Casimir bounds for Cr₄ as a centred triangle

All 4 sites are Cr³⁺ (s = 3/2). H = Σ J Sᵢ·Sⱼ over 6 bonds (model values, cm⁻¹):
J = 8 on 2–3, 2–4, 3–4
J = 6 on 1–2, 1–3, 1–4
Bound E₀, the lowest of its 256 energies, by splitting H into solvable pieces.

Bounds are rounded outwards (lower ones down, upper ones up). Gaps come from the printed bounds.

If H is a sum of pieces, E₀ is at least the sum of their lowest eigenvalues. S(A) sums the spins on the sites A, so S(A)² = Σ s(s+1) + 2Σ Sᵢ·Sⱼ. Two such spins of sizes a and b, coupled to c (written a ⊗ b → c), have S(A)·S(B) = [c(c+1) − a(a+1) − b(b+1)]/2. Images are under the 6 symmetries generated by (3 4) and (2 3).

Minimizing each bond, E₀ ≥ −3×6×(3/2)×(3/2 + 1) − 3×8×(3/2)×(3/2 + 1) = −157.5. That would need S₁·S(2,3,4) = −3×3.75 = −11.25, below its minimum −8.25.

A star is a site with some of its neighbours. A linear program shares the couplings among stars:
  2 S₁·S(2,3,4) ≥ −2×(3/2)×(9/2 + 1) = −16.5
  4 S₂·S(1,3,4) ≥ −4×(3/2)×(9/2 + 1) = −33; likewise S₃·S(1,2,4) and S₄·S(1,2,3)
Pairs in several pieces get their full J: 4 + 2 = 6 on 1–2; 2×4 = 8 on 2–3 (and pairs equivalent by symmetry). So E₀ ≥ −16.5 − 3×33 = −115.5. No weights do better: ⟨Sᵢ·Sⱼ⟩ = −2.75 on 1–2, 1–3, 1–4, 2–3, 2–4, 3–4 obeys all such inequalities at this energy. But it makes S(1,2,3,4)² = 15 + 2×(−6×2.75) = −18, below its minimum 0.

Adding triangles and tetrahedra:
  3 S(1,2,3,4)² ≥ 0
  S(2,3,4)² ≥ (1/2)×(3/2) = 0.75
Pairs in several pieces get their full J: 6 + 2 = 8 on 2–3. Subtract the squares' s(s+1) terms, 15×3.75 = 56.25. So E₀ ≥ 0.75 − 56.25 = −55.5. Bicliques such as S(1,2)·S(3,4) gain nothing.

S(A)², S(B)² and S(A)·S(B) commute, so mixed pieces are solvable too, bonded or not:
  6 S₁·S(2,3,4) + 4 S(2,3,4)² is least at 3/2 ⊗ 3/2 → 0: 6×(−3.75) + 4×3.75 = −7.5
Subtract the squares' s(s+1) terms, 12×3.75 = 45. So E₀ ≥ −7.5 − 45 = −52.5.

Any state's mean energy bounds E₀ from above. A collinear state with 2, 3 down frustrates 1–4, 2–3 and gives −2×18 − 2×13.5 + 13.5 + 18 = −31.5. In a coupled state Sᵢ acts as gᵢS(A) (projection theorem), with g = 1 at first. Joining A to B adds the energy K times the product S(A)·S(B), where K = Σ J gᵢgⱼ over the bonds between them:
  Align S(1,4) to 3: g = 1/2, inner bonds 6×2.25 = 13.5.
  Align S(2,3) to 3: g = 1/2, inner bonds 8×2.25 = 18.
  S(1,4) with S(2,3), 3 ⊗ 3 → 0: product (0 − 12 − 12)/2 = −12, K = 2×6×(1/2)×(1/2) + 2×8×(1/2)×(1/2) = 7, energy −84.
So E₀ ≤ 13.5 + 18 − 84 = −52.5, with S = 0.

method | certified E₀ | relative gap to −52.500
6 bonds | ≥ −157.500 | 200%
+ 16 stars | ≥ −115.500 | 120%
+ 5 triangles and tetrahedra | ≥ −55.500 | 5.7%
+ 3 bicliques | ≥ −55.500 | 5.7%
1 piece as above | ≥ −52.500 | 0
SDP, ⟨O†O⟩ ≥ 0 for O linear in the spins (2 moments, <0.1 s) | ≥ −53.438 | 1.8%
SDP, O quadratic (8 moments, <0.1 s) | ≥ −52.563 | 0.12%
collinear | ≤ −31.500 | 40%
coupled | ≤ −52.500 | 0

The bounds meet: E₀ = −52.5 cm⁻¹ exactly, and the coupled state minimizes every piece of the last split at once.